The head of the 1 ← 0 band of ⁸⁷Rb⁹Be

For the ²Σ⁺ state of ⁸⁷Rb⁹Be, with electron spin ignored, let ρ = r/(3.644 Å) > 0 be the scaled bond length and z = 1 − 1/ρ. At rotational quantum number J, in cm⁻¹,

H_J = 0.1555(−d²/dρ² + J(J + 1)/ρ²) + V, V = 28190z² − 55200z³ − 24000z⁴ + 23300z⁵ + 520000z⁶.

The constant B = 0.1555 belongs to the reduced mass 8.1655 u. V was fitted to B3LYP/def2-TZVPP energies from 3.21 to 4.54 Å (rms error 0.4 cm⁻¹ about its unrounded minimum) and made to keep a single well outside that range; the rounded numbers define H_J.

Its eigenvalues are E(v, J), v = 0, 1, …. The R branch has lines R(J) = E(1, J + 1) − E(0, J). Find a J at which they stop rising and turn back, and prove it. All claims are about this model, not about experiment.

Bounds, including derived ones, are rounded outwards (lower ones down, upper ones up). Widths come from the rounded bounds, not all of which are printed.

An uncertified grid solution has rotational constants B₀ = 0.153858 and B₁ = 0.150491. With m = J + 1 the lines are then near 127.00 + 0.304349m − 0.003367m², highest at J ≈ 44.2. The centrifugal term −4Dm³, with D = 0.1555²/28190 = 8.58×10⁻⁷, moves this to 41.4, and the grid's own lines peak at J = 40. A proof needs opposite signs for

R(40) − R(39) = E(1, 41) − E(1, 40) − E(0, 40) + E(0, 39),
R(41) − R(40) = E(1, 42) − E(1, 41) − E(0, 41) + E(0, 40).

Upper bounds alone decide neither. Sharp lower bounds up to v = 1 need a rough one on v = 2. Sturm's theorem gives V ≥ 13900(z + 0.004)² − 1 on z < 1. This Kratzer potential has the exact levels 13900·1.004²·(1 − g/n²) − 1, with g = 13900/0.1555 = 89389.0675 and n = v + ½ + √(g + (J + ½)²). Hence E(2, 39) ≥ 464.8 (n = 304.078045), E(2, 40) ≥ 476.6 (n = 304.210652), E(2, 41) ≥ 488.7 (n = 304.346513) and E(2, 42) ≥ 501.1 (n = 304.485625).

At J = 41, the 2 functions ρ^(403 + k) exp(−394ρ), k = 0, 1, have Ritz values θ = 327.89, 449.22, rounded up. The residuals (H − θᵢ)φᵢ of the Ritz vectors have the Gram matrix

G ≈ [35.61, −20.92; −20.92, 125.6].

The distances to 488.7 are d = 160.8, 39.48. Lehmann's lower bounds are the eigenvalues of the matrix form of Temple's formula,

θᵢδᵢⱼ − Gᵢⱼ/√(dᵢdⱼ) ≈ [327.67, 0.26; 0.26, 446.04],

namely E(0, 41) ≥ 327.66 and E(1, 41) ≥ 446.03.

The table's first two rows take their upper bounds from ρ^403 to ρ^404, times exp(−394ρ), and each later row adds one power at either end. Widths of enclosures are relative to 2B = 0.311, the spacing of lines near the band's origin. Bounds that are not printed are kept to 7 decimals. Lehmann's times leave out optimizing the Kratzer potential and the exponents.

lower bounds | width of E(0, 41) | width of E(1, 41) | R(40) − R(39) | R(41) − R(40) | time
Kratzer | 5980% | 16000% | [−69, 69] | [−69, 69] | 300 ms
Lehmann, 2 functions | 74% | 1030% | [−3.5, 3.5] | [−3.5, 3.5] | 20 ms
Lehmann, 4 functions | 2.1% | 963% | [−3.1, 3.1] | [−3.0, 3.0] | 30 ms
Lehmann, 6 functions | 0.29% | 7.1% | [−0.021, 0.026] | [−0.029, 0.017] | 30 ms
Lehmann, 8 functions | 0.0022% | 0.64% | [0.0001, 0.0040] | [−0.0087, −0.0044] | 30 ms
Lehmann, 10 functions | 6.4×10⁻⁵% | 0.034% | [0.00205, 0.00227] | [−0.00654, −0.00631] | 40 ms
Lehmann, 12 functions | 3.2×10⁻⁵% | 0.00042% | [0.0021603, 0.0021628] | [−0.0064216, −0.0064184] | 50 ms

Both signs are first decided with 8 functions. The last row gives

J | E(0, J) | E(1, J + 1) | R(J)
39 | [303.3417104, 303.3417105] | [436.7875818, 436.7875828] | [133.4458713, 133.4458724]
40 | [315.4227325, 315.4227326] | [448.8707653, 448.8707666] | [133.4480327, 133.4480341]
41 | [327.7937694, 327.7937695] | [461.2353820, 461.2353837] | [133.4416125, 133.4416143]

So the R branch of ⁸⁷Rb⁹Be turns back at J = 40, about 6.45 cm⁻¹ above the band's origin. The rigid estimate 44.2 is 4 lines too late, and the corrected one, 41.4, is 1 line too late.

Gaps and ratios use the printed bounds unless stated. Intermediate decimals and uncertified values are each rounded from full precision, but the formula for the lines and both estimates of J use the printed constants.